Entropy of ternary arrays with restricted plaquette sums

Each site of the infinite square lattice holds 0, 1 or 2, and every 2×2 block must sum to 1, 2 or 4. All such arrays have weight 1. Bound κ = lim Z^(1/N), where Z sums these weights on a rectangle of N sites with free boundaries. The entropy per site is ln κ.

Bounds are rounded outwards (lower ones down, upper ones up), and the gaps between them come from the printed numbers.

Let λₙ and μₙ be the growth factors of Z per row on an open strip and on a cylinder, with rows of n sites. Building Z column by column instead uses a matrix S that is symmetric, because the weights are mirror symmetric. Rayleigh's principle for S, with half of a strip as trial vector, gives κ^(n−m) ≥ λₙ/λₘ for odd m < n, and tr Sⁿ gives κⁿ ≤ μₙ for even n (Calkin–Wilf).

Each growth factor is the top eigenvalue of a transfer matrix T. Rows equivalent under spatial symmetry form one class, as do those joined by a slash, which continue alike. Entry (i, j) sums the weights of all rows of class j that can follow one of class i. Rows that are forbidden, or that nothing can follow, are left out.

Strip of 1, on 0, 1, 2: T = [1 1 1; 1 1 1; 1 1 1], so λ₁ = 3.
Strip of 2, on 00, 01, 02/11, 12, 22: T = [0 2 3 0 1; 1 2 0 2 0; 1 0 3 0 0; 0 2 0 0 0; 1 0 0 0 0] maps (51, 40, 41, 19, 12) to (215, 169, 174, 80, 51), so 80/19 ≤ λ₂ ≤ 51/12. Numerically, λ₂ ≈ 4.2306. Closing it changes nothing, so μ₂ = λ₂.
Strip of 3, on 000, 001, 002, 010/101, 011/102, 012, 020/111/202, 021/112, 022, 121/212, 122, 222: T = [0 0 0 2 4 0 3 0 2 0 0 1; 0 1 1 2 2 1 0 2 0 0 1 0; 0 1 1 0 2 0 3 0 1 0 0 0; 1 2 0 2 0 2 0 0 0 2 0 0; 1 1 1 0 2 0 0 2 0 0 0 0; 0 1 0 2 0 1 0 0 0 0 0 0; 1 0 2 0 0 0 3 0 0 0 0 0; 0 1 0 0 2 0 0 0 0 0 0 0; 1 0 1 0 0 0 0 0 0 0 0 0; 0 0 0 2 0 0 0 0 0 0 0 0; 0 1 0 0 0 0 0 0 0 0 0 0; 1 0 0 0 0 0 0 0 0 0 0 0] maps (41, 34, 30, 34, 27, 17, 26, 13, 10, 10, 5, 6) to (280, 234, 206, 231, 185, 119, 179, 88, 71, 68, 34, 41), so 88/13 ≤ λ₃ ≤ 71/10. Numerically, λ₃ ≈ 6.8562.
Cylinder of 3, on 000, 001, 002, 011, 012, 022, 111, 112, 122, 222: T = [0 0 0 3 0 3 1 0 0 1; 0 2 0 1 2 0 0 1 1 0; 0 0 2 0 0 1 1 0 0 0; 1 1 0 1 2 0 0 1 0 0; 0 1 0 1 1 0 0 0 0 0; 1 0 1 0 0 0 0 0 0 0; 1 0 3 0 0 0 1 0 0 0; 0 1 0 1 0 0 0 0 0 0; 0 1 0 0 0 0 0 0 0 0; 1 0 0 0 0 0 0 0 0 0] maps (42, 46, 13, 43, 25, 12, 22, 19, 10, 9) to (196, 214, 60, 200, 114, 55, 103, 89, 46, 42), so 114/25 ≤ μ₃ ≤ 89/19. Numerically, μ₃ ≈ 4.6358.
Cylinder of 4, on 0000, 0001, 0002, 0011, 0012, 0022, 0101, 0102/0111, 0112, 0121, 0122, 0202/1111, 0212/1112, 0222, 1122, 1212, 1222, 2222: T = [0 0 0 0 0 0 2 8 0 0 0 3 0 4 0 0 0 1; 0 1 1 2 0 0 2 2 0 1 2 0 2 0 0 0 1 0; 0 1 1 0 0 2 0 2 0 0 0 3 0 1 0 0 0 0; 0 2 0 1 2 0 0 0 4 0 0 0 0 0 1 0 0 0; 0 0 0 1 1 0 0 2 0 0 1 0 0 0 0 0 0 0; 0 0 2 0 0 1 0 0 0 0 0 0 0 0 0 0 0 0; 1 4 0 0 0 0 2 0 0 4 0 0 0 0 0 2 0 0; 1 1 1 0 2 0 0 2 0 0 0 0 2 0 0 0 0 0; 0 0 0 2 0 0 0 0 2 0 0 0 0 0 0 0 0 0; 0 1 0 0 0 0 2 0 0 1 0 0 0 0 0 0 0 0; 0 1 0 0 1 0 0 0 0 0 0 0 0 0 0 0 0 0; 1 0 4 0 0 0 0 0 0 0 0 3 0 0 0 0 0 0; 0 1 0 0 0 0 0 2 0 0 0 0 0 0 0 0 0 0; 1 0 1 0 0 0 0 0 0 0 0 0 0 0 0 0 0 0; 0 0 0 1 0 0 0 0 0 0 0 0 0 0 0 0 0 0; 0 0 0 0 0 0 2 0 0 0 0 0 0 0 0 0 0 0; 0 1 0 0 0 0 0 0 0 0 0 0 0 0 0 0 0 0; 1 0 0 0 0 0 0 0 0 0 0 0 0 0 0 0 0 0] maps (172, 115, 93, 50, 32, 26, 150, 82, 16, 57, 18, 104, 34, 32, 6, 36, 14, 21) to (1417, 947, 768, 414, 264, 212, 1232, 676, 132, 472, 147, 856, 279, 265, 50, 300, 115, 172), so 212/26 ≤ μ₄ ≤ 300/36. Numerically, μ₄ ≈ 8.2390.

Each eigenvalue lies between a Rayleigh quotient and the largest ratio (Tv)ᵢ/vᵢ of a positive vector (Collatz–Wielandt), and what follows uses those enclosures unrounded, or the exact values. The table takes the best m, and gives the least gap so far in ln κ over the entropy, Δ ≈ 0.474 per site.
n | m | κ ≥ | κ ≤ | gap/Δ | time
2 | 1 | 1.4101 | 2.0569 | 80% | <0.01 s
3 | 1 | 1.5117 | – | 65% | <0.01 s
4 | 3 | 1.5938 | 1.6943 | 13% | <0.01 s
5 | 3 | 1.6010 | – | 12% | <0.01 s
6 | 5 | 1.6017 | 1.6286 | 3.5% | <0.01 s
7 | 5 | 1.6043 | – | 3.2% | <0.01 s
8 | 5 | 1.6042 | 1.6123 | 1.0% | 0.06 s
9 | 7 | 1.6051 | – | 0.94% | 0.08 s
10 | 7 | 1.6051 | 1.6078 | 0.35% | 0.7 s
11 | 9 | 1.60550 | – | 0.30% | 0.9 s
12 | 9 | 1.60548 | 1.60645 | 0.12% | 14 s

Parity matters here: λ₃/λ₂ = 1.621 exceeds κ. The trial vector may also weight the states 0, 1, 2 along each side of the strip: (3, 2, 1) lifts √(λ₃/λ₁) from 1.5117 to 1.5949, and (5, 4, 2) lifts √(λ₅/λ₃) from 1.6010 to 1.6041.

Altogether 1.60550 ≤ κ ≤ 1.60645, so 0.47343 ≤ ln κ ≤ 0.47403. With activities exp(∓0.1) for state 2, μ₁₂ gives κ ≤ 1.59318 and κ ≤ 1.62339. By convexity, with κ ≥ 1.60550, its share ρ of the sites obeys 0.077 ≤ ρ ≤ 0.111.